Three qubits on a chain with ZZ coupling, and one mode with rotating-wave coupling

With Pauli matrices X, Y, Z and an untruncated oscillator a, in units of a's quantum,
H = 1.5(Z₁ + Z₂ + Z₃) + 0.25(Z₁Z₂ + Z₂Z₃) + a†a + [(0.5(X₁ − X₂ + X₃) − 0.5i(Y₁ − Y₂ + Y₃))a† + h.c.].
Bound the ground energy E from below, by sums of squares and by constraints on the ground state's moments.

Bounds are rounded outwards (lower ones down, upper ones up). Gaps and percentages come from the printed numbers, unless stated otherwise.

H is real and commutes with Z₁Z₂Z₃(−1)^(a†a) and the relabelling (3 → 1, 1 → 3). A Ritz state with up to 2 quanta gives E ≤ −4.19681839, which is S ≈ 0.197 below the uncoupled level at −4.000. Dropping the square A†A with A = 0.5(X₁ − X₂ + X₃) − 0.5i(Y₁ − Y₂ + Y₃) + a leaves −1.5 + Z₁ + Z₂ + Z₃ + 0.5(X₁X₂ + Y₁Y₂ − X₁X₃ − Y₁Y₃ + X₂X₃ + Y₂Y₃) + 0.25(Z₁Z₂ + Z₂Z₃), so E ≥ −4.6862, a gap of 2.5 S.

Any other squares A†A may be dropped too, if what remains acts on the qubits alone. Letting A combine a, a† and qubit operators of the same symmetry gives −4.4188, closing 55% of that gap. Further terms in A, the best pair first, with the runners-up in brackets:
Z₁Z₂Z₃a and Z₁Z₂Z₃a†: −4.2025, 99% closed (in their place, the pair with Z₁Z₃a would reach about −4.2048 and that with Z₂a −4.2061).

Pruned and rounded, such a certificate is H = R + Σ Qᵢⱼvᵢ†vⱼ, with Q positive semidefinite and given by its lower triangle:
v = (X₁ + X₃, i(Y₁ + Y₃), X₂, iY₂, X₁Z₂Z₃ + Z₁Z₂X₃, i(Y₁Z₂Z₃ + Z₁Z₂Y₃), a, a†, Z₁Z₂Z₃a, Z₁Z₂Z₃a†),
Q = [0.199; −0.193, 0.199; −0.224, 0.211, 0.352; 0.211, −0.224, −0.313, 0.352; −0.019, 0.028, 0.101, −0.127, 0.102; 0.028, −0.019, −0.127, 0.101, −0.082, 0.102; 0.381, −0.381, −0.467, 0.467, −0.086, 0.086, 0.766; 0.011, 0.011, −0.033, −0.033, 0.023, 0.023, 0, 0.062; −0.052, 0.052, −0.033, 0.033, −0.085, 0.085, −0.06, 0, 0.111; 0.011, 0.011, −0.033, −0.033, 0.023, 0.023, 0, 0.06, 0, 0.061].
Expanding reproduces H's terms with oscillators, here up to adjoints and relabelling:
X₁a: 0.381 + 0.011 + 0.085 + 0.023 = 0.5
iY₁a: 0.381 + 0.011 + 0.085 + 0.023 = 0.5
X₂a: −0.467 − 0.033 = −0.5
iY₂a: −0.467 − 0.033 = −0.5
a†a: 0.766 + 0.062 + 0.111 + 0.061 = 1
X₁Z₂Z₃a: 0.052 + 0.011 − 0.086 + 0.023 = 0
iY₁Z₂Z₃a: 0.052 + 0.011 − 0.086 + 0.023 = 0
Z₁X₂Z₃a: 0.033 − 0.033 = 0
iZ₁Y₂Z₃a: 0.033 − 0.033 = 0
Z₁Z₂Z₃a†a: −2·0.06 + 2·0.06 = 0
What remains is R = −2.031 + 0.95(Z₁ + Z₃) + 0.874Z₂ + 0.448(X₁X₂ + Y₁Y₂ + X₂X₃ + Y₂Y₃) + 0.326(Z₁Z₂ + Z₂Z₃) − 0.602(X₁X₃ + Y₁Y₃) + 0.254(X₁X₂Z₃ + Y₁Y₂Z₃ + Z₁X₂X₃ + Z₁Y₂Y₃) − 0.112(X₁Z₂X₃ + Y₁Z₂Y₃) + 0.104Z₁Z₂Z₃, whose lowest eigenvalue gives E ≥ −4.265. This short version closes 86% of the first gap.

Allowing every A that is linear in the oscillator is the same as minimizing ⟨H⟩ over moments of degree 2 with all ⟨A†A⟩ ≥ 0, and gives −4.2018. An eigenstate also has ⟨[H, O]⟩ = 0, which that optimum violates. Of the most violated cases, these four gain most, with shares from unrounded bounds:
[H, iY₁a] = −0.5 − 0.5Z₁ + 0.5i(Y₁X₂ − Y₁X₃) + 0.5(Y₁Y₂ − Y₁Y₃) + 3X₁a − iY₁a + 0.5X₁Z₂a − Z₁a² − Z₁a†a has the mean 0.0050. Imposed alone, it closes under 1% of what is left.
[H, X₁a] = −0.5 − 0.5Z₁ + 0.5(X₁X₂ − X₁X₃) − 0.5i(X₁Y₂ − X₁Y₃) − X₁a + 3iY₁a + 0.5iY₁Z₂a + Z₁a² − Z₁a†a has the mean 0.0050. Imposed alone, it closes under 1% of what is left.
[H, X₁Z₂Z₃a] = −0.5Z₂Z₃ − 0.5(X₁X₂Z₃ − X₁Z₂X₃ + Z₁Z₂Z₃) + 0.5i(X₁Y₂Z₃ − X₁Z₂Y₃) + 0.5iY₁Z₃a − X₁Z₂Z₃a + 3iY₁Z₂Z₃a + X₁X₂Z₃a² − X₁X₂Z₃a†a − X₁Z₂X₃a² + X₁Z₂X₃a†a + Z₁Z₂Z₃a² − Z₁Z₂Z₃a†a + i(X₁Y₂Z₃a² + X₁Y₂Z₃a†a − X₁Z₂Y₃a² − X₁Z₂Y₃a†a) has the mean −0.0050. Imposed alone, it closes under 1% of what is left.
[H, iY₁Z₂Z₃a] = −0.5Z₂Z₃ − 0.5i(Y₁X₂Z₃ − Y₁Z₂X₃) − 0.5(Y₁Y₂Z₃ − Y₁Z₂Y₃ + Z₁Z₂Z₃) + 0.5X₁Z₃a + 3X₁Z₂Z₃a − iY₁Z₂Z₃a + i(Y₁X₂Z₃a² − Y₁X₂Z₃a†a − Y₁Z₂X₃a² + Y₁Z₂X₃a†a) − Y₁Y₂Z₃a² − Y₁Y₂Z₃a†a + Y₁Z₂Y₃a² + Y₁Z₂Y₃a†a − Z₁Z₂Z₃a² − Z₁Z₂Z₃a†a has the mean −0.0050. Imposed alone, it closes under 1% of what is left.
A ground state has ⟨O†[H, O]⟩ ≥ 0 as well, since O cannot lower its energy. One case limits the fourth moment:
O = a²: ⟨X₁a†²a − X₂a†²a + X₃a†²a − i(Y₁a†²a − Y₂a†²a + Y₃a†²a) + 2a†²a²⟩ ≤ 0.

In the table O runs over the products whose commutator fits the degree, and ⟨Oᵢ†[H, Oⱼ]⟩ is a positive matrix. A row keeps the bound from a subset of its constraints if that came out higher.
constraints | moments | lower bound | gap/S | time
degree 2: squares | 67 | −4.2018 | 0.025 | 30 ms
and [H, O] | 67 | −4.1995 | 0.014 | 40 ms
and O†[H, O] | 67 | −4.1995* | 0.014 | 0.2 s
degree 4: squares alone | 161 | −4.2018 | 0.025 | 0.1 s
and O†[H, O] for O = a² | 161 | −4.1984 | 0.0080 | 90 ms
and [H, O] | 161 | −4.19681841* | 1.0e-7 | 0.1 s
and O†[H, O] | 161 | −4.19681841* | 1.0e-7 | 3 s
*Proved, but the solver was too inaccurate to tell whether these constraints give more.
Squares of degree 4 alone gain nothing, as their quartic terms cannot cancel. The solver's residuals are bounded with the ground state's ‖aᵏψ‖ ≤ 3ᵏ, which follows from taking those powers for O. Maximizing ⟨H⟩ under the last row's constraints gives E ≤ −4.162 with no trial state.

With ⟨H⟩ held below the Ritz bound, the sixth row encloses these moments of the equal mixture of ground states:
moment | first row's optimum (uncertified) | proved
⟨Z₁⟩ | −0.777 | [−0.8145, −0.8144]
⟨Z₂⟩ | −0.683 | [−0.7205, −0.7203]
⟨Z₁Z₂⟩ | 0.476 | [0.5348, 0.5349]
⟨X₁a⟩ | −0.309 | [−0.2502, −0.2501]
⟨iY₁a⟩ | −0.309 | [−0.2502, −0.2501]
⟨X₂a⟩ | 0.365 | [0.3071, 0.3072]
⟨iY₂a⟩ | 0.365 | [0.3071, 0.3072]
⟨a²⟩ | within 1e-4 of 0 | [−0.0001, 0.0001]
⟨a†a⟩ | 0.882 | [0.6746, 0.6748]